Raising a lower bound with T1 and T2 operators, a few at a time: two empty orbitals and two lone pairs of the molecule C=NCOC with its C1–N bond stretched to 2.70 Å

The molecule C₃H₇NO (SMILES C=NCOC, with its heavy atoms numbered from the left), with its C1–N bond stretched from 1.25 to 2.70 Å. We keep 4 electrons in 4 localized RHF/6-31G orbitals, and freeze the other 36. Filled in the mean field: 1 = s(N), 2 = sp(C1). Empty: 3 = p(C1), 4 = p(N).

Let a_p and b_p remove an up and a down electron from orbital p, and E_pq = a_p†a_q + b_p†b_q. Then H = Σ h_pq E_pq + ½ Σ (pq|rs) (E_pq E_rs − δ_qr E_ps) is defined by these rounded integrals, with h_pq = h_qp and (pq|rs) = (qp|rs) = (rs|pq). Any others are set to zero. That can drop small repulsion integrals, apart from their mean field, which we add to h. With that and the rounding, this H is only a model of the active space. Energies are in millihartree.
h11 = −1965, h22 = −1552, h33 = −1288, h44 = −1527, h12 = −41, h13 = 4, h14 = 64, h23 = −5, h24 = 35, h34 = −2
(11|11) = 755, (11|22) = 252, (11|33) = 199, (11|44) = 656, (22|22) = 634, (22|33) = 530, (22|44) = 261, (33|33) = 608, (33|44) = 207, (44|44) = 708
(12|12) = 3, (14|14) = 113, (23|23) = 63, (24|24) = 21, (34|34) = 2
(11|12) = −2, (11|13) = −4, (11|14) = 2, (11|23) = 3, (11|24) = −58, (22|14) = −33, (22|24) = 64, (33|12) = −3, (33|14) = −22, (33|23) = 2, (33|24) = 60, (44|13) = −3, (44|14) = −9, (44|24) = −61
(12|14) = −17, (13|23) = −2, (14|23) = 2, (14|24) = −2, (23|34) = 10

E₀ is the lowest energy of this finite-basis H for N↑ = 2 up and N↓ = 2 down electrons. Write u_p = a_p†a_p and d_p = b_p†b_p for the occupations. ⟨H⟩ is linear in the moments, the expectation values of normal-ordered products, which make up the reduced density matrices (RDMs). As H is real, we can take the state to be real, so that a product and its adjoint have the same moment. We also average every state over exchanging up and down, so that ⟨d1⟩ = ⟨u1⟩ and so on. Minimizing ⟨H⟩ over all values of the moments that meet a chosen set of necessary conditions is a semidefinite program, and gives a lower bound (the variational 2-RDM method, or bootstrap).

The N-representability conditions that we impose are:
- Sum rules: ⟨(N↑ − 2)X⟩ = ⟨(N↓ − 2)X⟩ = 0, where X is 1, a_p†a_q or b_p†b_q.
- The square O†O has ⟨O†O⟩ ≥ 0 for every real combination O of the operators in a chosen basis, so that their moment matrix ⟨A†B⟩ is positive semidefinite. It has a block for each way of changing N↑ and N↓, up to exchanging them: a†a (with b†b and 1), a†b, aa, ba, a†a†, a†b†, a and a†. Complete blocks give the P (pair), Q (hole pair) and G (particle–hole) conditions.

For a cubic operator O, the three-body terms cancel in the anticommutator {O†, O} = O†O + OO†, which we take as its square. So ⟨{O†, O}⟩ ≥ 0 is one more condition on the same moments (Erdahl). Cubic operators in the basis get blocks of their own, with entries ⟨{A†, B}⟩. The blocks are a†aa (with b†ba) and b†aa, which if complete give the T2 condition, and aaa and baa, which give T1. As in the T2′ condition, block a†aa can also take linear operators L′ and L″, through ⟨(O + L′)†(O + L′) + (O + L″)(O + L″)†⟩ ≥ 0.

This H is small enough to diagonalize, so we do that first. To make a trial state, we take the main kets of the exact lowest state, and optimize and round their amplitudes. This trial state, which we don't normalize, gives an upper bound. In its kets, pq creates the singlet pair a_p†b_q† + a_q†b_p†, and pp creates a_p†b_p†.
ψ = 500|11 22⟩ − 105|11 33⟩ − 68|22 44⟩ + 14|33 44⟩ − 7|12 33⟩ − 6|11 44⟩ − 5|12 44⟩ + 3|11 24⟩ − 3|14 22⟩ + 3|14 33⟩ − 3|24 33⟩
Its energy is U ≈ −4671.839, and its correlation energy, counted from its first ket, is 29. The orbitals hold 1.96, 1.91, 0.09 and 0.04 electrons. By the gap we mean U minus the lower bound, and by a gain or loss a rise or fall of the lower bound. We also use E₀ to judge our progress and decide when to stop.

We start with every linear and quadratic operator in the basis. The bound is then −4673.073.

At each step we look for single operators or small groups that would rule out the current minimizer, and shortlist them, mainly by cheap estimates that use ψ. We try each candidate by solving again, and keep the one that raises the bound most per operator. Those that we show or work through are picked afterwards: the winner, and a sample that favours large gains and violations. Choices are made before rounding, and ties or very near ties are broken arbitrarily. Gains, losses and computed bounds follow from the rounded gaps, so a very small gain or loss shows as zero. Moments, matrix entries, weights and other diagnostics are each rounded from unrounded values, so they can disagree in the last digits, or show as zero when small. Numbers are computed in floating point unless they are called proved. Proved bounds are rounded outwards, and the windows between them come from the printed numbers, as do percentages. By the minimizer we mean the optimal moments, taken near their analytic centre if they aren't unique.

The dual solution is a certificate: it writes ⟨H⟩ as the bound plus nonnegative terms, such as weighted squares. A term's slack is its value in ψ, so the slacks add up to the gap and show where the bound, or ψ, falls short. In a tight certificate, an operator's square can therefore have a large weight only if the operator nearly annihilates ψ. A certificate's split into squares isn't unique, so squares that we quote in different places can come from different splits. If a square averages to −v at the minimizer, forcing it up to zero should raise the bound by about kv²/2, where k is its stiffness. A new operator often gains more than that, since it allows other squares too. One extra solve gives the stiffness of every square: 1/k = gᵀ(∇²Φ)⁻¹g, where g is the gradient of that average with respect to the independent moments, and Φ = −μ Σ log det is the interior-point solver's barrier, summed over the blocks and scalar inequalities, at the central path's point with μ = gap/200.

Step 1. The gap is 1.234. We try 23 candidates, and show 10.
Terms with most slack, taking at most one from each block: the square of b4a4 + 0.14 b1a1 − 0.1 b4a1 − 0.1 b1a4 + … with weight 314 has 0.44; the square of u2 + d2 + 0.92 u3 − 1.99 + … with weight 206 has 0.38; the square of a2†b2† + 0.21 a3†b3† + 0.16 a1†b4† + 0.16 a4†b1† + … with weight 76 has 0.13.
(a) The minimizer has ⟨u2d3⟩ = 0.05 (0.00 in ψ) and ⟨u2⟩ = 0.91 (0.96 in ψ). For A = b2†a3a2 and B = b4†a3a2,
⟨{A†, A}⟩ = ⟨u2⟩ + ⟨u2u3⟩ − ⟨u2d2⟩ − ⟨u2d3⟩ = −0.0007
⟨{A†, B}⟩ = ⟨a2†a4⟩ − ⟨d2a2†a4⟩ − ⟨d3a2†a4⟩ = 0.0030, ⟨{B†, B}⟩ = ⟨u4⟩ + ⟨u2u3⟩ − ⟨u2d4⟩ − ⟨u3d4⟩ = 0.002
So O = A − 0.7B has ⟨{O†, O}⟩ = −0.0039, against 0.00064 in ψ.
Adding b2†a3a2 and b4†a3a2 would give the enlarged matrix the lowest eigenvalue −0.0027, whose eigenvector's square has stiffness 58000, which suggests a gain of 0.21. They gain 0.209, and separately they gain 0.021 and 0.000.
(b) The minimizer has ⟨u1d3⟩ = 0.09 (0.04 in ψ). For A = b1†a3a1,
⟨{A†, A}⟩ = ⟨u1⟩ + ⟨u1u3⟩ − ⟨u1d1⟩ − ⟨u1d3⟩ = −0.0027
So O = A has ⟨{O†, O}⟩ = −0.0027, against 0.00035 in ψ.
Adding b1†a3a1 would give eigenvalue −0.0027 and stiffness 7800, so we expect 0.028. It gains 0.037.
Gains from other candidates: b1†b2a1 → 0.004; b3†b4a1 → 0.035; b3†a4a1 and b4†a3a1 → 0.107; b4†a4a2 → 0.020; b2a4a1 and b4a4a1 → 0.209; b2a3a2 and b4a3a2 → 0.148; b3a3a2 and b4a4a2 → 0.107; b1a4a2 → 0.037.
We keep b2†a3a2 and b4†a3a2. Since b4†a3a2 takes an electron from the nearly empty p(C1), and its adjoint takes an electron from the nearly empty p(N), both nearly annihilate ψ, and its square averages to only 0.0004 there. The new certificate has b4†a3a2 in the square of b2†a3a2 − 0.5 b4†a3a2, with weight 129, and its cross terms with b4†a3a2 supply 129 of the coefficient 256 of ⟨d2a2†a4⟩ in ⟨H⟩.

Step 2. The gap is 1.025. We try 30 candidates, and show 9.
Slack in each block or other part of the certificate, leaving out any that rounds to zero: a†a 0.40, a†b 0.02, ba 0.30, a†b† 0.24, b†aa 0.07.
(a) The minimizer has ⟨u1d3⟩ = 0.061 (0.042 in ψ) and ⟨u3u4⟩ = 0.008 (0.001 in ψ). For A = b3†b4a1,
⟨{A†, A}⟩ = ⟨u3⟩ − ⟨u1d3⟩ + ⟨u1d4⟩ − ⟨u3u4⟩ = −0.0008
So O = A has ⟨{O†, O}⟩ = −0.00080, against 0.00055 in ψ.
Adding b3†b4a1 would give eigenvalue −0.00084 and stiffness 5400, so we expect 0.002. It gains 0.005.
(b) The minimizer has ⟨u2⟩ = 0.933 (0.957 in ψ) and ⟨u2d3⟩ = 0.024 (0.000 in ψ). For A = b2†a3a2, B = b1†a2a1 and C = b4†a3a2,
⟨{A†, A}⟩ = ⟨u2⟩ + ⟨u2u3⟩ − ⟨u2d2⟩ − ⟨u2d3⟩ = 0.00035
⟨{A†, B}⟩ = ⟨a1†b2†b1a3⟩ = 0.00119, ⟨{B†, B}⟩ = ⟨u1⟩ + ⟨u1u2⟩ − ⟨u1d1⟩ − ⟨u1d2⟩ = 0.0022
⟨{A†, C}⟩ = ⟨a2†a4⟩ − ⟨d2a2†a4⟩ − ⟨d3a2†a4⟩ = 0.0007, ⟨{B†, C}⟩ = ⟨a1†b3†b1a4⟩ = −0.0002, ⟨{C†, C}⟩ = ⟨u4⟩ + ⟨u2u3⟩ − ⟨u2d4⟩ − ⟨u3d4⟩ = 0.0014
So O = A − 0.5B − 0.4C has ⟨{O†, O}⟩ = −0.00071, against 0.00048 in ψ.
Adding b1†a2a1 would give eigenvalue −0.00051 and stiffness 10000, so we expect 0.001. It gains 0.001.
Gains from other candidates: b1†a3a1 → 0.005; b1†a3a2 → 0.030; b1†a3a2, b2†a3a1 and b3†a2a1 → 0.324; b2†a4a3 → 0.080; b2†a4a3 and b4†a4a3 → 0.189; b3†a2a1 → 0.019; b3a3a2 and b4a4a2 → 0.107.
We keep b1†a3a2, b2†a3a1 and b3†a2a1.

Step 3. The gap is 0.701. We try 27 candidates, and show 10.
Terms with most slack: the square of u2 + d2 + 0.93 u3 − 2.01 + … with weight 106 has 0.15; the square of b1†a3a2 + 0.66 b4†a3a2 − 0.23 b2†a3a2 + 0.21 b2†a3a1 + … with weight 211 has 0.12; the square of a2†b2† + 0.31 a1†b4† + 0.31 a4†b1† + 0.28 a1†b1† + … with weight 105 has 0.10.
The minimizer has ⟨u3⟩ = 0.078 (0.043 in ψ). For A = b4a3a1, B = b3a4a1 and C = b3a2a1,
⟨{A†, A}⟩ = 1 − ⟨u1⟩ − ⟨u3⟩ − ⟨u4⟩ + ⟨u1u3⟩ + ⟨u1d4⟩ + ⟨u3d4⟩ = −0.0006
⟨{A†, B}⟩ = ⟨a3†b4†b3a4⟩ = 0, ⟨{B†, B}⟩ = 1 − ⟨u1⟩ − ⟨u3⟩ − ⟨u4⟩ + ⟨u1u4⟩ + ⟨u1d3⟩ + ⟨u3d4⟩ = 0.002
⟨{A†, C}⟩ = ⟨a2†b3†b4a3⟩ = −0.0064, ⟨{B†, C}⟩ = −⟨a2†a4⟩ + ⟨u1a2†a4⟩ + ⟨d3a2†a4⟩ = 0.007, ⟨{C†, C}⟩ = 1 − ⟨u1⟩ − ⟨u2⟩ − ⟨u3⟩ + ⟨u1u2⟩ + ⟨u1d3⟩ + ⟨u2d3⟩ = 0.038
So O = A − 0.4B + 0.2C has ⟨{O†, O}⟩ = −0.0024, against 0.00007 in ψ.
Adding b3a2a1, b4a3a1 and b3a4a1 would give eigenvalue −0.0020 and stiffness 4500, so we expect 0.009. They gain 0.014, and separately they gain 0.000, 0.001 and 0.000.
Other candidates:
add | lowest eigenvector of the enlarged matrix | eigenvalue −v | eigenvector's square in ψ | k | kv²/2 | gain
b2†b1a2, b2†b1a4, d3a4 | b2†b1a4 − 0.2 b2†b1a2 − 0.09 d3a4 | −0.0018 | 0.00038 | 6000 | 0.010 | 0.011
b1†a2a1 | 0.7 b1†a3a2 + 0.6 b2†a3a2 − 0.3 b1†a2a1 − 0.3 b4†a3a2 + … | −0.00036 | 0.00027 | 28000 | 0.002 | 0.003
b1†a3a1 | 0.9 b1†a3a1 + 0.4 b2†a3a2 − 0.09 b4†a3a2 − 0.06 b2†a3a1 + … | −0.0016 | 0.00009 | 4100 | 0.005 | 0.008
b2†a4a2, b3†a3a2, b4†a4a2 | 0.9 b4†a4a2 + 0.4 b3†a3a2 − 0.2 b2†a4a2 − 0.1 b1†a3a2 + … | −0.0020 | 0.00009 | 4400 | 0.009 | 0.015
b2†a4a3 | 0.9 b4†a3a2 − 0.5 b2†a3a2 + 0.1 b1†a3a2 + 0.03 b2†a4a3 + … | −0.00051 | 0.00035 | 660000 | 0.086 | 0.108
b3†a3a2 | 0.9 b1†a3a2 + 0.3 b2†a3a2 + 0.2 b2†a3a1 − 0.2 b3†a3a2 + … | −0.000050 | 0.00033 | 290000 | <0.001 | 0.001
b4†a4a2 | 0.9 b4†a4a2 − 0.2 b4†a3a2 + 0.2 b2†a3a2 − 0.09 b1†a3a2 + … | −0.00067 | 0.00010 | 6000 | 0.001 | 0.002
b3a2a1, b4a3a1 | b4a3a1 + 0.2 b3a2a1 | −0.0016 | 0.00007 | 6800 | 0.009 | 0.010
b1a4a2 | b1a4a2 | −0.0010 | 0.00035 | 5900 | 0.003 | 0.003
We keep b2†a4a3, which takes two electrons from p(C1) and p(N) and puts one into sp(C1). To see why b4†a3a2 and b2†a4a3 go together, note that (b4†a3a2)†|11 44⟩ = (b2†a4a3)†|11 22⟩. These kets have amplitudes −6 and 500 in ψ, so they cancel in the adjoint of b4†a3a2 + 0.012 b2†a4a3. Its square averages to 0.00028 in ψ, against 0.00041 for b4†a3a2 alone. The new certificate has b2†a4a3 in the square of b4†a3a2 + 0.66 b1†a3a2 − 0.45 b2†a3a2 + 0.023 b2†a4a3 + …, with weight 226, and its cross terms with b2†a4a3 supply 11 of the coefficient 42 of ⟨a2†b2†b4a4⟩ in ⟨H⟩.

Step 4. The gap is 0.593. We try 26 candidates, and show 9.
(a) The minimizer has ⟨u2d3⟩ = 0.04 (0.00 in ψ) and ⟨u2⟩ = 0.92 (0.96 in ψ). For A = b4†a3a2, B = b2†a3a2, C = b2†a4a3 and D = b1†a4a3,
⟨{A†, A}⟩ = ⟨u4⟩ + ⟨u2u3⟩ − ⟨u2d4⟩ − ⟨u3d4⟩ = 0.000863
⟨{A†, B}⟩ = ⟨a2†a4⟩ − ⟨d2a2†a4⟩ − ⟨d3a2†a4⟩ = 0.000495, ⟨{B†, B}⟩ = ⟨u2⟩ + ⟨u2u3⟩ − ⟨u2d2⟩ − ⟨u2d3⟩ = 0.00087
⟨{A†, C}⟩ = ⟨a2†b2†b4a4⟩ = −0.0207, ⟨{B†, C}⟩ = ⟨d2a2†a4⟩ − ⟨u3a2†a4⟩ = 0.0007, ⟨{C†, C}⟩ = ⟨u2⟩ − ⟨u2d3⟩ − ⟨u2d4⟩ + ⟨u3u4⟩ = 0.87
⟨{A†, D}⟩ = ⟨a1†b2†b4a4⟩ = 0.0098, ⟨{B†, D}⟩ = ⟨a1†b2†b4a2⟩ = −0.0041, ⟨{C†, D}⟩ = ⟨a1†a2⟩ − ⟨d3a1†a2⟩ − ⟨d4a1†a2⟩ = 0.01, ⟨{D†, D}⟩ = ⟨u1⟩ − ⟨u1d3⟩ − ⟨u1d4⟩ + ⟨u3u4⟩ = 0.91
So O = A − 0.6B + 0.02C − 0.014D has ⟨{O†, O}⟩ = −0.000085, against 0.00034 in ψ.
Adding b1†a4a3 would give eigenvalue −0.00021 and stiffness 2900000, so we expect 0.064. It gains 0.071.
(b) The minimizer has ⟨u2⟩ = 0.92 (0.96 in ψ). For A = b2†b1a4, B = b2†b1a2 and C = d3a4,
⟨{A†, A}⟩ = ⟨u2⟩ − ⟨u1u2⟩ + ⟨u1d4⟩ − ⟨u2d4⟩ = 0.0003
⟨{A†, B}⟩ = ⟨d1a2†a4⟩ − ⟨d2a2†a4⟩ = 0.0072, ⟨{B†, B}⟩ = ⟨u2⟩ − ⟨u1u2⟩ + ⟨u1d2⟩ − ⟨u2d2⟩ = 0.037
⟨{A†, C}⟩ = ⟨u3a1†a2⟩ = 0.008, ⟨{B†, C}⟩ = 0, ⟨{C†, C}⟩ = ⟨u3⟩ = 0.08
So O = A − 0.2B − 0.1C has ⟨{O†, O}⟩ = −0.0019, against 0.00042 in ψ.
Adding b2†b1a2, b2†b1a4 and d3a4 would give eigenvalue −0.0017 and stiffness 5600, so we expect 0.008. They gain 0.010, though none of them helps alone.
(c) The minimizer has ⟨u1d2⟩ = 0.90 (0.94 in ψ). For A = b1a4a2,
⟨{A†, A}⟩ = 1 − ⟨u1⟩ − ⟨u2⟩ − ⟨u4⟩ + ⟨u1d2⟩ + ⟨u1d4⟩ + ⟨u2u4⟩ = −0.0009
So O = A has ⟨{O†, O}⟩ = −0.00090, against 0.00035 in ψ.
Adding b1a4a2 would give eigenvalue −0.00091 and stiffness 5500, so we expect 0.002. It gains 0.003.
Gains from other candidates: b1†a3a1 → 0.007; b3†a4a1 → 0.024; b4†a4a3 → 0.025; b3a2a1 and b4a3a1 → 0.010; b2a3a1 and b4a3a1 → 0.009; b4a3a1 → 0.001.
We keep b1†a4a3, which takes two electrons from p(C1) and p(N) and puts one into s(N).

Step 5. The gap is 0.522. We try 26 candidates, and show 9.
Terms with most slack: the square of a1†a4 + b1†b4 + 0.24 u3 − 0.33 + … with weight 158 has 0.11; the square of a2†b2† + 0.42 a1†b1† + 0.32 a1†b4† + 0.32 a4†b1† + … with weight 112 has 0.09; the square of b4†a3a2 + 0.97 b1†a3a2 − 0.24 b2†a3a2 + 0.19 b2†a3a1 + … with weight 263 has 0.09.
(a) The minimizer has ⟨u3d4⟩ = 0.0035 (0.0008 in ψ) and ⟨u3a1†a2⟩ = 0.008 (0.003 in ψ; coefficient −4 in ⟨H⟩). For A = b4†a3a2, B = b4†a3a1, C = b1†a4a3 and D = b2†a4a3,
⟨{A†, A}⟩ = ⟨u4⟩ + ⟨u2u3⟩ − ⟨u2d4⟩ − ⟨u3d4⟩ = 0.00091
⟨{A†, B}⟩ = ⟨u3a1†a2⟩ − ⟨d4a1†a2⟩ = 0.0074, ⟨{B†, B}⟩ = ⟨u4⟩ + ⟨u1u3⟩ − ⟨u1d4⟩ − ⟨u3d4⟩ = 0.094
⟨{A†, C}⟩ = ⟨a1†b2†b4a4⟩ = 0.0075, ⟨{B†, C}⟩ = ⟨a1†b1†b4a4⟩ = −0.133, ⟨{C†, C}⟩ = ⟨u1⟩ − ⟨u1d3⟩ − ⟨u1d4⟩ + ⟨u3u4⟩ = 0.90
⟨{A†, D}⟩ = ⟨a2†b2†b4a4⟩ = −0.019, ⟨{B†, D}⟩ = ⟨a1†b2†b4a4⟩ = 0.01, ⟨{C†, D}⟩ = ⟨a1†a2⟩ − ⟨d3a1†a2⟩ − ⟨d4a1†a2⟩ = 0.01, ⟨{D†, D}⟩ = ⟨u2⟩ − ⟨u2d3⟩ − ⟨u2d4⟩ + ⟨u3u4⟩ = 0.86
So O = A − 0.1B − 0.03C + 0.02D has ⟨{O†, O}⟩ = −0.00054, against 0.00012 in ψ.
Adding b4†a3a1 would give eigenvalue −0.00065 and stiffness 570000, so we expect 0.12. It gains 0.179.
(b) The minimizer has ⟨u2⟩ = 0.92 (0.96 in ψ). For A = b2†b1a4,
⟨{A†, A}⟩ = ⟨u2⟩ − ⟨u1u2⟩ + ⟨u1d4⟩ − ⟨u2d4⟩ = −0.00012
So O = A has ⟨{O†, O}⟩ = −0.00012, against 0.00048 in ψ.
Adding b2†b1a4 would give eigenvalue −0.00012 and stiffness 6300, so we expect less than 0.001. It gains 0.000.
(c) The minimizer has ⟨u2u4⟩ = 0.0143 (0.0175 in ψ). For A = b4†a4a2,
⟨{A†, A}⟩ = ⟨u4⟩ + ⟨u2u4⟩ − ⟨u2d4⟩ − ⟨u4d4⟩ = −0.0010
So O = A has ⟨{O†, O}⟩ = −0.0010, against 0.00007 in ψ.
Adding b4†a4a2 would give eigenvalue −0.0014 and stiffness 4400, so we expect 0.004. It gains 0.005.
Gains from other candidates: b2†b1a2, b2†b1a4 and d3a4 → 0.017; b2†b1a2, b2†b1a4 and b4†b1a4 → 0.017; b1†a3a1 → 0.011; b3a2a1 and b4a3a1 → 0.015; b2a3a1 and b4a3a1 → 0.015; b1a4a2 → 0.007.
We keep b4†a3a1, which takes two electrons from s(N) and p(C1) and puts one into p(N). The new certificate has b4†a3a1 in the square of b4†a3a2 − 0.27 b2†a3a2 − 0.26 b1†a3a2 − 0.1 b4†a3a1 + …, with weight 441, and its cross terms with b4†a3a1 supply −23 of the coefficient −68 of ⟨a1†b1†b4a2⟩ in ⟨H⟩.

Step 6. The gap is 0.343. We try 27 candidates, and show 9.
Terms with most slack: the square of a1†a4 + b1†b4 − 0.34 u2 + 0.68 + … with weight 134 has 0.08; the square of a2†b2† + 0.69 a1†b1† + 0.21 a3†b3† + 0.11 a4†b4† + … with weight 86 has 0.07.
(a) The minimizer has ⟨u2⟩ = 0.932 (0.957 in ψ). For A = b2†b1a4, B = b4†b1a4 and C = b2†b1a2,
⟨{A†, A}⟩ = ⟨u2⟩ − ⟨u1u2⟩ + ⟨u1d4⟩ − ⟨u2d4⟩ = −0.0001
⟨{A†, B}⟩ = ⟨a2†a4⟩ − ⟨u1a2†a4⟩ − ⟨d4a2†a4⟩ = −0.0010, ⟨{B†, B}⟩ = ⟨u4⟩ − ⟨u1u4⟩ + ⟨u1d4⟩ − ⟨u4d4⟩ = 0.001
⟨{A†, C}⟩ = ⟨d1a2†a4⟩ − ⟨d2a2†a4⟩ = 0.0063, ⟨{B†, C}⟩ = −⟨a2†b4†b2a4⟩ = 0.001, ⟨{C†, C}⟩ = ⟨u2⟩ − ⟨u1u2⟩ + ⟨u1d2⟩ − ⟨u2d2⟩ = 0.024
So O = A + 0.5B − 0.3C has ⟨{O†, O}⟩ = −0.0028, against 0.00071 in ψ.
Adding b2†b1a2, b2†b1a4 and b4†b1a4 would give eigenvalue −0.0023 and stiffness 9100, so we expect 0.024. They gain 0.023, and separately they gain 0.000, 0.000 and 0.000.
(b) The minimizer has ⟨u2d3⟩ = 0.026 (0.000 in ψ) and ⟨u2⟩ = 0.932 (0.957 in ψ). For A = b2†a3a2, B = b4†a4a3 and C = b4†a3a2,
⟨{A†, A}⟩ = ⟨u2⟩ + ⟨u2u3⟩ − ⟨u2d2⟩ − ⟨u2d3⟩ = 0.0004
⟨{A†, B}⟩ = ⟨a2†b4†b2a4⟩ = −0.0015, ⟨{B†, B}⟩ = ⟨u4⟩ + ⟨u3u4⟩ − ⟨u3d4⟩ − ⟨u4d4⟩ = 0.0015
⟨{A†, C}⟩ = ⟨a2†a4⟩ − ⟨d2a2†a4⟩ − ⟨d3a2†a4⟩ = 0.0002, ⟨{B†, C}⟩ = −⟨u3a2†a4⟩ + ⟨d4a2†a4⟩ = 0.0010, ⟨{C†, C}⟩ = ⟨u4⟩ + ⟨u2u3⟩ − ⟨u2d4⟩ − ⟨u3d4⟩ = 0.0008
So O = A + 0.9B − 0.6C has ⟨{O†, O}⟩ = −0.0021, against 0.00086 in ψ.
Adding b4†a4a3 would give eigenvalue −0.0012 and stiffness 24000, so we expect 0.017. It gains 0.079.
Gains from other candidates: b1†a2a1 → 0.003; b1†a3a1 → 0.048; b2†a4a2 → 0.004; b2†a4a2 and b4†a4a2 → 0.025; b3a2a1 and b4a3a1 → 0.021; b4a3a1 → 0.002; b1a4a2 → 0.004.
We keep b4†a4a3, which takes two electrons from p(C1) and p(N) and puts one into p(N). The new certificate has b4†a4a3 in the square of b4†a3a2 − 0.42 b2†a3a2 − 0.27 b4†a4a3 + 0.22 b1†a3a2 + …, with weight 249, and its cross terms with b4†a4a3 supply −132 of the coefficient −244 of ⟨d4a2†a4⟩ in ⟨H⟩.

Step 7. The gap is 0.264. We try 22 candidates, and show 8.
Slack by part: a†a 0.139, a†b 0.016, ba 0.010, a†a† 0.001, a†b† 0.075, b†aa 0.023.
(a) The minimizer has ⟨u4a2†a3⟩ = 0.0014 (0.0000 in ψ; coefficient 0 in ⟨H⟩) and ⟨u2u4⟩ = 0.0154 (0.0175 in ψ). For A = b4†a4a2 and B = b4†a4a3,
⟨{A†, A}⟩ = ⟨u4⟩ + ⟨u2u4⟩ − ⟨u2d4⟩ − ⟨u4d4⟩ = 0.0002
⟨{A†, B}⟩ = ⟨u4a2†a3⟩ − ⟨d4a2†a3⟩ = 0.0012, ⟨{B†, B}⟩ = ⟨u4⟩ + ⟨u3u4⟩ − ⟨u3d4⟩ − ⟨u4d4⟩ = 0.0005
So O = A − 0.9B has ⟨{O†, O}⟩ = −0.0016, against 0.00018 in ψ.
Adding b4†a4a2 would give eigenvalue −0.0011 and stiffness 2100, so we expect 0.001. It gains 0.002.
(b) The minimizer has ⟨u1d3⟩ = 0.056 (0.042 in ψ) and ⟨u2d3⟩ = 0.016 (0.000 in ψ). For A = b1†a3a1 and B = b2†a3a2,
⟨{A†, A}⟩ = ⟨u1⟩ + ⟨u1u3⟩ − ⟨u1d1⟩ − ⟨u1d3⟩ = 0.0001
⟨{A†, B}⟩ = −⟨a1†b2†b1a2⟩ = −0.0010, ⟨{B†, B}⟩ = ⟨u2⟩ + ⟨u2u3⟩ − ⟨u2d2⟩ − ⟨u2d3⟩ = 0.0004
So O = A + 0.8B has ⟨{O†, O}⟩ = −0.0012, against 0.00012 in ψ.
Adding b1†a3a1 would give eigenvalue −0.0012 and stiffness 11000, so we expect 0.008. It gains 0.074.
Gains from other candidates: b1†a4a2 → 0.005; b2†a4a2 and b4†a4a2 → 0.052; b3†a4a1 → 0.027; b3†a3a2, b3†a4a3 and b4†a4a2 → 0.054; b3a2a1 and b4a3a1 → 0.044; b2a3a1 and b4a3a1 → 0.043.
We keep b1†a3a1, which takes two electrons from s(N) and p(C1) and puts one into s(N). Note that b1†a3a1|12 33⟩ = b3†a2a1|11 22⟩. These kets have amplitudes −7 and 500 in ψ, so they cancel in b1†a3a1 + 0.014 b3†a2a1. Its square averages to 0.00017 in ψ, against 0.00035 for b1†a3a1 alone. The new certificate has b1†a3a1 in the square of b4†a3a2 + 0.9 b1†a3a1 + 0.79 b4†a4a3 + 0.03 b3†a2a1 + …, with weight 104, and its cross terms with b1†a3a1 supply −5.6 of the coefficient −8 of ⟨a1†b2†b3a3⟩ in ⟨H⟩.

Step 8. The gap is 0.190. We try 22 candidates, and show 10.
Terms with most slack: the square of a1†a4 + b1†b4 + 0.37 u3 − 0.64 + … with weight 129 has 0.049; the square of a2†b2† + 0.53 a1†b1† + 0.21 a3†b3† + 0.08 a4†b4† + … with weight 137 has 0.048.
(a) The minimizer has ⟨u1d3⟩ = 0.049 (0.042 in ψ) and ⟨u3d4⟩ = 0.0025 (0.0008 in ψ). For A = b4†a4a3, B = b3†a4a1, C = b4†a3a1 and D = b2†a4a3,
⟨{A†, A}⟩ = ⟨u4⟩ + ⟨u3u4⟩ − ⟨u3d4⟩ − ⟨u4d4⟩ = 0.00024
⟨{A†, B}⟩ = −⟨a1†b4†b3a3⟩ = 0.00006, ⟨{B†, B}⟩ = ⟨u3⟩ + ⟨u1u4⟩ − ⟨u1d3⟩ − ⟨u3d4⟩ = 0.00032
⟨{A†, C}⟩ = −⟨u3a1†a4⟩ + ⟨d4a1†a4⟩ = 0.00329, ⟨{B†, C}⟩ = −⟨a3†b3†b4a4⟩ = −0.0027, ⟨{C†, C}⟩ = ⟨u4⟩ + ⟨u1u3⟩ − ⟨u1d4⟩ − ⟨u3d4⟩ = 0.064
⟨{A†, D}⟩ = ⟨a2†a4⟩ − ⟨d3a2†a4⟩ − ⟨d4a2†a4⟩ = 0.0032, ⟨{B†, D}⟩ = −⟨a1†b2†b3a3⟩ = −0.010, ⟨{C†, D}⟩ = ⟨a1†b2†b4a4⟩ = 0.008, ⟨{D†, D}⟩ = ⟨u2⟩ − ⟨u2d3⟩ − ⟨u2d4⟩ + ⟨u3u4⟩ = 0.93
So O = A − 0.9B − 0.1C − 0.01D has ⟨{O†, O}⟩ = −0.00025, against 0.00018 in ψ.
Adding b3†a4a1 would give eigenvalue −0.00032 and stiffness 250000, so we expect 0.013. It gains 0.020.
(b) The minimizer has ⟨u4a2†a3⟩ = 0.0012 (0.0000 in ψ; coefficient 0 in ⟨H⟩) and ⟨u3d4⟩ = 0.0025 (0.0008 in ψ). For A = b4†a4a2 and B = b4†a4a3,
⟨{A†, A}⟩ = ⟨u4⟩ + ⟨u2u4⟩ − ⟨u2d4⟩ − ⟨u4d4⟩ = 0.0003
⟨{A†, B}⟩ = ⟨u4a2†a3⟩ − ⟨d4a2†a3⟩ = 0.0010, ⟨{B†, B}⟩ = ⟨u4⟩ + ⟨u3u4⟩ − ⟨u3d4⟩ − ⟨u4d4⟩ = 0.0002
So O = A − B has ⟨{O†, O}⟩ = −0.0015, against 0.00020 in ψ.
Adding b4†a4a2 would give eigenvalue −0.00086 and stiffness 2100, so we expect 0.001. It gains 0.002.
Gains from other candidates: b1†a2a1 → 0.006; b1†a4a1 → 0.003; b1†a4a2 → 0.016; b3†a3a2 → 0.003; b3†a4a3 → 0.005; b3a2a1 and b4a3a1 → 0.029; b2a3a1 and b4a3a1 → 0.027; b2a3a2 and b2a4a3 → 0.016.
We keep b3†a4a1, which takes two electrons from s(N) and p(N) and puts one into p(C1). Since b3†a4a1 takes an electron from the nearly empty p(N), and its adjoint puts an electron into the nearly full s(N), both nearly annihilate ψ, and its square averages to only 0.0005 there. The new certificate has b3†a4a1 in the square of b4†a3a2 + 0.43 b1†a3a1 − 0.33 b3†a4a1 + 0.3 b4†a4a3 + …, with weight 257.

Step 9. The gap is 0.170. We try 23 candidates, and show 11.
(a) The minimizer has ⟨u3⟩ = 0.053 (0.043 in ψ). For A = b4a3a1 and B = b2a3a1,
⟨{A†, A}⟩ = 1 − ⟨u1⟩ − ⟨u3⟩ − ⟨u4⟩ + ⟨u1u3⟩ + ⟨u1d4⟩ + ⟨u3d4⟩ = 0.0003
⟨{A†, B}⟩ = −⟨a2†a4⟩ + ⟨d1a2†a4⟩ + ⟨d3a2†a4⟩ = 0.0033, ⟨{B†, B}⟩ = 1 − ⟨u1⟩ − ⟨u2⟩ − ⟨u3⟩ + ⟨u1u3⟩ + ⟨u1d2⟩ + ⟨u2d3⟩ = 0.010
So O = A − 0.3B has ⟨{O†, O}⟩ = −0.00078, against 0.00011 in ψ.
Adding b2a3a1 and b4a3a1 would give eigenvalue −0.00072 and stiffness 28000, so we expect 0.007. They gain 0.027, though neither helps alone.
(b) The minimizer has ⟨u4a2†a3⟩ = 0.0012 (0.0000 in ψ; coefficient 0 in ⟨H⟩) and ⟨u3d4⟩ = 0.0025 (0.0008 in ψ). For A = b4†a4a2 and B = b4†a4a3,
⟨{A†, A}⟩ = ⟨u4⟩ + ⟨u2u4⟩ − ⟨u2d4⟩ − ⟨u4d4⟩ = 0.0003
⟨{A†, B}⟩ = ⟨u4a2†a3⟩ − ⟨d4a2†a3⟩ = 0.00072, ⟨{B†, B}⟩ = ⟨u4⟩ + ⟨u3u4⟩ − ⟨u3d4⟩ − ⟨u4d4⟩ = 0.0003
So O = A − B has ⟨{O†, O}⟩ = −0.00084, against 0.00020 in ψ.
Adding b4†a4a2 would give eigenvalue −0.00061 and stiffness 2200, so we expect less than 0.001. It gains 0.002.
(c) The minimizer has ⟨a2†b3†b4a3⟩ = −0.0034 (0.0000 in ψ; coefficient 40 in ⟨H⟩) and ⟨u2u4⟩ = 0.0160 (0.0175 in ψ). For A = b4†a4a2 and B = b3†a4a3,
⟨{A†, A}⟩ = ⟨u4⟩ + ⟨u2u4⟩ − ⟨u2d4⟩ − ⟨u4d4⟩ = 0.0003
⟨{A†, B}⟩ = −⟨a2†b3†b4a3⟩ = 0.0034, ⟨{B†, B}⟩ = ⟨u3⟩ + ⟨u3u4⟩ − ⟨u3d3⟩ − ⟨u3d4⟩ = 0.010
So O = A − 0.3B has ⟨{O†, O}⟩ = −0.00084, against 0.000068 in ψ.
Adding b3†a4a3 and b4†a4a2 would give eigenvalue −0.0011 and stiffness 6600, so we expect 0.004. They gain 0.032, and separately they gain 0.002 and 0.002.
Gains from other candidates: b1†a2a1 → 0.004; b1†a4a1 → 0.004; b1†a4a2 → 0.012; b3†a3a2 and b3†a4a3 → 0.018; b3†a3a2, b3†a4a3 and b4†a4a2 → 0.039; b3†a4a2 → 0.009; b3†a4a3 → 0.002; b2a3a2 and b2a4a3 → 0.021.
We keep b3†a4a3 and b4†a4a2. The new certificate has b4†a4a2 in the square of b4†a4a2 − 0.16 b3†a4a3 + 0.03 b1†a3a2 + 0.03 b3†a4a1 + …, with weight 95, and its cross terms with b4†a4a2 supply 30 of the coefficient 40 of ⟨a2†b3†b4a3⟩ in ⟨H⟩.

Step 10. The gap is 0.138. We try 21 candidates, and show 11.
Slack by part: a†a 0.075, a†b 0.007, aa 0.001, ba 0.003, a†a† 0.001, a†b† 0.023, b†aa 0.028.
Terms with most slack: the square of a1†a4 + b1†b4 + 0.46 u3 − 0.82 + … with weight 137 has 0.048; the square of a2†b2† + 0.7 a1†b1† + 0.21 a3†b3† + 0.11 a4†b4† + … with weight 102 has 0.021; the square of b4†a3a2 + 0.85 b4†a4a3 − 0.53 b1†a3a2 + 0.42 b1†a3a1 + … with weight 109 has 0.015.
(a) The minimizer has ⟨u1d3⟩ = 0.053 (0.042 in ψ) and ⟨u1u2⟩ = 0.928 (0.940 in ψ). For A = b1†a2a1, B = b1†a3a2, C = b1†a3a1 and D = b2†a3a2,
⟨{A†, A}⟩ = ⟨u1⟩ + ⟨u1u2⟩ − ⟨u1d1⟩ − ⟨u1d2⟩ = 0.00036
⟨{A†, B}⟩ = ⟨d1a1†a3⟩ − ⟨u2a1†a3⟩ = 0.00036, ⟨{B†, B}⟩ = ⟨u1⟩ − ⟨u1d2⟩ − ⟨u1d3⟩ + ⟨u2u3⟩ = 0.00026
⟨{A†, C}⟩ = ⟨u1a2†a3⟩ − ⟨d1a2†a3⟩ = −0.00007, ⟨{B†, C}⟩ = −⟨d1a1†a2⟩ + ⟨u3a1†a2⟩ = −0.00022, ⟨{C†, C}⟩ = ⟨u1⟩ + ⟨u1u3⟩ − ⟨u1d1⟩ − ⟨u1d3⟩ = 0.00062
⟨{A†, D}⟩ = ⟨a1†b2†b1a3⟩ = 0.00032, ⟨{B†, D}⟩ = ⟨a1†a2⟩ − ⟨d2a1†a2⟩ − ⟨d3a1†a2⟩ = 0.00009, ⟨{C†, D}⟩ = −⟨a1†b2†b1a2⟩ = −0.00049, ⟨{D†, D}⟩ = ⟨u2⟩ + ⟨u2u3⟩ − ⟨u2d2⟩ − ⟨u2d3⟩ = 0.00067
So O = A − B − 0.6C − 0.6D has ⟨{O†, O}⟩ = −0.00044, against 0.00024 in ψ.
Adding b1†a2a1 would give eigenvalue −0.00031 and stiffness 30000, so we expect 0.001. It gains 0.010.
(b) The minimizer has ⟨u2u4⟩ = 0.0162 (0.0175 in ψ) and ⟨a2†b3†b4a3⟩ = −0.0021 (0.0000 in ψ; coefficient 40 in ⟨H⟩). For A = b4†a4a2, B = b3†a4a3 and C = b1†a4a2,
⟨{A†, A}⟩ = ⟨u4⟩ + ⟨u2u4⟩ − ⟨u2d4⟩ − ⟨u4d4⟩ = 0.00034
⟨{A†, B}⟩ = −⟨a2†b3†b4a3⟩ = 0.00214, ⟨{B†, B}⟩ = ⟨u3⟩ + ⟨u3u4⟩ − ⟨u3d3⟩ − ⟨u3d4⟩ = 0.0138
⟨{A†, C}⟩ = ⟨a1†a4⟩ − ⟨d2a1†a4⟩ − ⟨d4a1†a4⟩ = −0.0028, ⟨{B†, C}⟩ = −⟨a1†b3†b2a3⟩ = −0.0014, ⟨{C†, C}⟩ = ⟨u1⟩ − ⟨u1d2⟩ − ⟨u1d4⟩ + ⟨u2u4⟩ = 0.069
So O = A − 0.15B + 0.04C has ⟨{O†, O}⟩ = −0.000088, against 0.0000057 in ψ.
Adding b1†a4a2 would give eigenvalue −0.00016 and stiffness 740000, so we expect 0.009. It gains 0.017.
Gains from other candidates: b1†a4a1 → 0.002; b2†a4a1 → 0.007; b2†a4a2 → 0.004; b3†a3a2 → 0.007; b2a3a1 and b4a3a1 → 0.002; b1a4a1 and b3a4a1 → 0.000; b3a4a1, b2a3a2 and b2a4a3 → 0.017; b2a3a2 and b3a4a2 → 0.000; b2a3a2, b3a4a2 and b2a4a3 → 0.007.
We keep b1†a4a2, which takes two electrons from sp(C1) and p(N) and puts one into s(N).

Step 11. The gap is 0.121. We try 22 candidates, and show 10.
(a) The minimizer has ⟨a2†b3†b2a3⟩ = −0.013 (0.000 in ψ; coefficient 126 in ⟨H⟩) and ⟨u2⟩ = 0.945 (0.957 in ψ). For A = b4†a4a2, B = b2†a4a2 and C = b3†a4a3,
⟨{A†, A}⟩ = ⟨u4⟩ + ⟨u2u4⟩ − ⟨u2d4⟩ − ⟨u4d4⟩ = 0.00031
⟨{A†, B}⟩ = ⟨a2†a4⟩ − ⟨d2a2†a4⟩ − ⟨d4a2†a4⟩ = 0.00220, ⟨{B†, B}⟩ = ⟨u2⟩ + ⟨u2u4⟩ − ⟨u2d2⟩ − ⟨u2d4⟩ = 0.0135
⟨{A†, C}⟩ = −⟨a2†b3†b4a3⟩ = 0.00173, ⟨{B†, C}⟩ = −⟨a2†b3†b2a3⟩ = 0.01313, ⟨{C†, C}⟩ = ⟨u3⟩ + ⟨u3u4⟩ − ⟨u3d3⟩ − ⟨u3d4⟩ = 0.0132
So O = A − 0.6B + 0.5C has ⟨{O†, O}⟩ = −0.00032, against 0.00019 in ψ.
Adding b2†a4a2 would give eigenvalue −0.00041 and stiffness 53000, so we expect 0.004. It gains 0.011.
(b) The minimizer has ⟨u2⟩ = 0.945 (0.957 in ψ) and ⟨a2†b3†b2a3⟩ = −0.013 (0.000 in ψ; coefficient 126 in ⟨H⟩). For A = b2†a4a1, B = b2†a2a1, C = b3†a3a1 and D = b1†a4a1,
⟨{A†, A}⟩ = ⟨u2⟩ + ⟨u1u4⟩ − ⟨u1d2⟩ − ⟨u2d4⟩ = 0.00031
⟨{A†, B}⟩ = ⟨u1a2†a4⟩ − ⟨d2a2†a4⟩ = 0.00238, ⟨{B†, B}⟩ = ⟨u2⟩ + ⟨u1u2⟩ − ⟨u1d2⟩ − ⟨u2d2⟩ = 0.0131
⟨{A†, C}⟩ = −⟨a2†b3†b4a3⟩ = 0.00173, ⟨{B†, C}⟩ = −⟨a2†b3†b2a3⟩ = 0.01313, ⟨{C†, C}⟩ = ⟨u3⟩ + ⟨u1u3⟩ − ⟨u1d3⟩ − ⟨u3d3⟩ = 0.0132
⟨{A†, D}⟩ = ⟨a1†a2⟩ − ⟨d1a1†a2⟩ − ⟨d4a1†a2⟩ = −0.0001, ⟨{B†, D}⟩ = −⟨a1†b2†b4a2⟩ = 0.0013, ⟨{C†, D}⟩ = −⟨a1†b3†b4a3⟩ = 0.0013, ⟨{D†, D}⟩ = ⟨u1⟩ + ⟨u1u4⟩ − ⟨u1d1⟩ − ⟨u1d4⟩ = 0.001
So O = A − 0.7B + 0.5C + 0.2D has ⟨{O†, O}⟩ = −0.00087, against 0.00024 in ψ.
Adding b1†a4a1, b2†a2a1, b2†a4a1 and b3†a3a1 would give eigenvalue −0.00077 and stiffness 65000, so we expect 0.019. They gain 0.057.
Gains from other candidates: b2†a4a1 → 0.004; b3†a3a2 → 0.004; b3†a4a2 → 0.009; b3a2a1, b2a3a2 and b2a4a3 → 0.011; b1a3a1, b2a3a2, b3a4a2 and b2a4a3 → 0.011; b2a3a1 and b4a3a1 → 0.001; b3a4a1, b1a4a3 and b2a4a3 → 0.001; b2a3a2 and b2a4a3 → 0.002.
We keep b1†a4a1, b2†a2a1, b2†a4a1 and b3†a3a1.

With 18 operators added, the bound is −4671.903 and the gap is 0.064. We stop here, because little is left to gain in this way.

To judge what completing one block would gain, we can add up kv²/2 over the negative eigenvectors that it would have at the last minimizer:
block | lowest eigenvalue | Σ kv²/2 | gain
a†aa | −0.00068 | 0.047 | 0.027
b†aa | −0.00027 | 0.014 | 0.018
aaa | 0 | 0 | 0.000
baa | −0.00027 | 0.014 | 0.018
Completing every cubic block would leave a gap of 0.035.

A cheaper search takes the candidate with the highest score per operator at each step, without trying the others. Let −v be the lowest eigenvalue that the candidate's block would have at the minimizer, and s the average in ψ of that eigenvector's square. From the same start, each score picks up to 13 operators, and stops sooner if it finds no candidate that fits. These are its picks, and the gap after each:
By the violation v: b1†a3a1 → 1.197; b1†a3a2, b2†a3a1 and b3†a2a1 → 0.963; b4†a4a3 → 0.857; b2†a3a2 → 0.783; b4†a3a2 → 0.658; b1†a2a1 → 0.649; b2†a4a3 → 0.518; b4†a3a1 → 0.448; b1†a4a3 → 0.184; b3†a3a2 and b3†a4a3 → 0.169.
By the relative violation v/(v + s): b4†a4a2 → 1.214; b4†a4a1 → 1.207; b3†a4a3 → 1.131; b3†a3a2 → 1.094; b1†a2a1 → 1.068; b2†a4a1 → 0.955; b2†a2a1 → 0.859; b3†a3a1 → 0.830; b4†a4a3 → 0.821; b1†a4a1 → 0.798; b2†a4a2 → 0.792; b1†a3a2 → 0.770; b2†a3a2 → 0.760.
By their product v²/(v + s): b1†a3a1 → 1.197; b4†a3a2 and b4†a4a3 → 1.059; b4†a4a2 → 1.057; b2†a3a2 → 0.955; b3†a4a1 and b4†a3a1 → 0.777; b4†a4a1 → 0.761; b2†a4a3 → 0.577; b3†a4a3 → 0.533; b1†a4a3 → 0.278; b1†a3a2 → 0.223; b3†a3a2 → 0.200.
By the estimate kv²/2, capped at gap × v/(v + s): b2†a3a2 and b4†a3a2 → 1.025; b2†a4a3 → 0.945; b1†a3a2 → 0.824; b1†a4a3 → 0.784; b4†a3a1 → 0.564; b3†a4a1 → 0.459; b4†a4a3 → 0.334; b1†a3a1 → 0.276; b2a3a1 and b4a3a1 → 0.220; b1a3a1 → 0.193; b4a3a2 → 0.183.
The search above left 0.138 after 13 operators.

The sum-of-squares certificate for the conditions that we chose, rounded to rational numbers and verified in exact arithmetic, proves E₀ ≥ −4671.903. These are some of its main squares:
weight | operator | slack
380 | a1†b1† + 0.14 a2†b2† + 0.14 a4†b4† + 0.07 a1†b2† + … | 0.002
151 | b3a3 − 0.29 b4a1 − 0.29 b1a4 + 0.21 b2a2 + … | 0.003
142 | a1†a4 + b1†b4 + 0.25 u3 − 0.4 + … | 0.026
93 | a2†b2† + 0.21 a3†b3† − 0.2 a1†b4† − 0.2 a4†b1† + … | 0.006
653 | b4†a3a2 − 0.25 b2†a3a2 + 0.22 b1†a3a2 + 0.16 b1†a3a1 + … | 0.003
391 | b1†a3a2 + 0.18 b2†a3a2 + 0.12 b2†a3a1 − 0.07 b3†a3a1 + … | 0.003
Note that a2†b2†|11 33⟩ = a3†b3†|11 22⟩. These kets have amplitudes −105 and 500 in ψ, so they cancel in a2†b2† + 0.21 a3†b3†. Its square averages to 0.00020 in ψ, against 0.042 for a2†b2† alone.

With the trial state, we have proved −4671.903 ≤ E₀ ≤ −4671.839, a window of 0.064, or 0.22% of ψ's correlation energy. Our earlier diagonalization gave E₀ ≈ −4671.859, so the lower bound is off by 0.044 and the upper by 0.020.